A ground-state bootstrap for a spin-½ chain with XXZ, YYX and YZY terms

Each site n ∈ ℤ has a spin ½, with Pauli matrices Xₙ, Yₙ, Zₙ, and

H = Σₙ [−XₙXₙ₊₁Zₙ₊₂ − 0.5 (YₙYₙ₊₁Xₙ₊₂ + YₙZₙ₊₁Yₙ₊₂)].

Without a trial state, bound ⟨YₙZₙ₊₁Yₙ₊₂⟩ and the energy per site, e, in every translation-invariant ground state.

Bounds are rounded outwards (lower ones down, upper ones up). Widths and percentages come from the printed bounds.

A ground state is stationary and no local operator A can lower its energy, so ⟨[H, A]⟩ = 0 and ⟨A†[H, A]⟩ ≥ 0. Here

[H, Xₙ] = 2i(−Xₙ₋₂Xₙ₋₁Yₙ + 0.5Yₙ₋₂Zₙ₋₁Zₙ − 0.5Yₙ₋₁YₙYₙ₊₁ + 0.5Yₙ₋₁ZₙXₙ₊₁ + 0.5ZₙYₙ₊₁Xₙ₊₂ + 0.5ZₙZₙ₊₁Yₙ₊₂),
[H, Yₙ] = 2i(Xₙ₋₂Xₙ₋₁Xₙ − 0.5Yₙ₋₂Yₙ₋₁Zₙ − Xₙ₋₁ZₙZₙ₊₁ + 0.5Yₙ₋₁XₙYₙ₊₁ − ZₙXₙ₊₁Zₙ₊₂),
[H, Zₙ] = 2i(0.5Yₙ₋₂Yₙ₋₁Yₙ − 0.5Yₙ₋₂Zₙ₋₁Xₙ + Xₙ₋₁YₙZₙ₊₁ − 0.5Yₙ₋₁XₙXₙ₊₁ − 0.5XₙYₙ₊₁Xₙ₊₂ − 0.5XₙZₙ₊₁Yₙ₊₂ + YₙXₙ₊₁Zₙ₊₂).

A semidefinite program over locally translation-invariant density matrices on four spins gives only ⟨YₙZₙ₊₁Yₙ₊₂⟩ ≥ −1. Each line adds one equation, or the real part of one inequality, rescaled and with its strings translated to the origin. It was picked for its gain and brevity, from up to 12 violated ones tried at that step. Its value at the previous optimum and the program's new bound follow. Any last steps that gained almost nothing are left out.
- A = X₁: ⟨2X₁X₂Z₃ + 2Y₁Y₂X₃ + 3Y₁Z₂Y₃⟩ ≥ 0 (was −3.00), and now ⟨YₙZₙ₊₁Yₙ₊₂⟩ ≥ −0.590.
- A = 3X₂ + Y₁Y₂: ⟨3X₁X₂ + 6X₁Z₂ + 3Y₁Y₃ − 22X₁X₂Z₃ − 20Y₁Y₂X₃ − 29Y₁Z₂Y₃ + 6X₁X₂X₃Z₄ + 3Y₁X₂Y₃X₄ + 3Y₁X₂Z₃Y₄ + 6Y₁Y₂X₃Z₄ − 3Y₁Y₂Z₃Z₄⟩ ≤ 0 (was 2.76), and now ⟨YₙZₙ₊₁Yₙ₊₂⟩ ≥ −0.582.
- A = Y₁Z₂: ⟨X₁X₂ + 2X₁Z₂ − Y₁Y₃ − 2X₁X₂X₃Z₄ + Y₁X₂Y₃X₄ + Y₁X₂Z₃Y₄ − 2Y₁Y₂X₃Z₄ + Y₁Y₂Z₃Z₄⟩ = 0 (was 0.74), and now ⟨YₙZₙ₊₁Yₙ₊₂⟩ ≥ −0.578.

Starting afresh from e ≤ 0.980:
- A = X₁Z₂: ⟨6X₁X₂Z₃ + Y₁Y₂X₃ + 3Y₁Z₂Y₃⟩ ≥ 0 (was −5.09), and now e ≤ 0.235.
- A = Z₁X₂: ⟨2X₁X₂Z₃ + 3Y₁Y₂X₃ + 3Y₁Z₂Y₃⟩ ≥ 0 (was −1.78), and now e ≤ 0.169.
- A = Z₁ + 3iY₁Z₂: ⟨12X₁ + 58X₁X₂Z₃ + 39Y₁Y₂X₃ + 5Y₁Z₂Y₃ + 6Z₁X₂X₃ + 6Y₁Y₂Z₄⟩ ≥ 0 (was −33.62), and now e ≤ 0.064.
No short condition was found that clearly improves ⟨YₙZₙ₊₁Yₙ₊₂⟩ ≤ 1.

The state may be averaged over complex conjugation and over the Pauli strings that commute with H, which settles many equations. With the remaining ones that fit the window (for single strings A within it), and the inequalities of all A on k adjacent spins, the bounds are as follows. Widths are those of e, relative to the estimate |e| ≈ 0.79374 from the trial state below.

spins | k | equations | ⟨YₙZₙ₊₁Yₙ₊₂⟩ | e | width / |e| | time
3 | 1 | 1 | −0.733 to 1 | −1.253 to 0.001 | 158% | 0.05 s
4 | 2 | 5 | −0.559 to 1 | −0.979 to 0.001 | 123% | 0.1 s
5 | 3 | 22 | −0.239 to 0.836 | −0.8850 to −0.392 | 62% | 2 s
6 | 3 | 92 | −0.199 to 0.780 | −0.845 to −0.393 | 57% | 20 s

A matrix-product state of bond dimension 32 has ⟨YₙZₙ₊₁Yₙ₊₂⟩ = 0.4198 and proves e ≤ −0.79374. On five spins:

conditions | ⟨YₙZₙ₊₁Yₙ₊₂⟩
equations only | −0.836 to 0.836
equations, k = 1 | −0.464 to 0.836
equations, k = 2 | −0.451 to 0.836
equations, k = 3 | −0.239 to 0.836
e ≤ −0.79374 only | −0.109 to 0.821
equations, k = 3, e ≤ −0.79374 | 0.002 to 0.773

On five spins positivity alone gives e ≥ −0.9064, and commutators raise that to −0.8850, closing about 19% of its gap to −0.79374. Without a trial state, the best bounds are −0.199 ≤ ⟨YₙZₙ₊₁Yₙ₊₂⟩ ≤ 0.780 and −0.845 ≤ e ≤ −0.393. They come from the first table's row for six spins. The programs' certificates are not printed.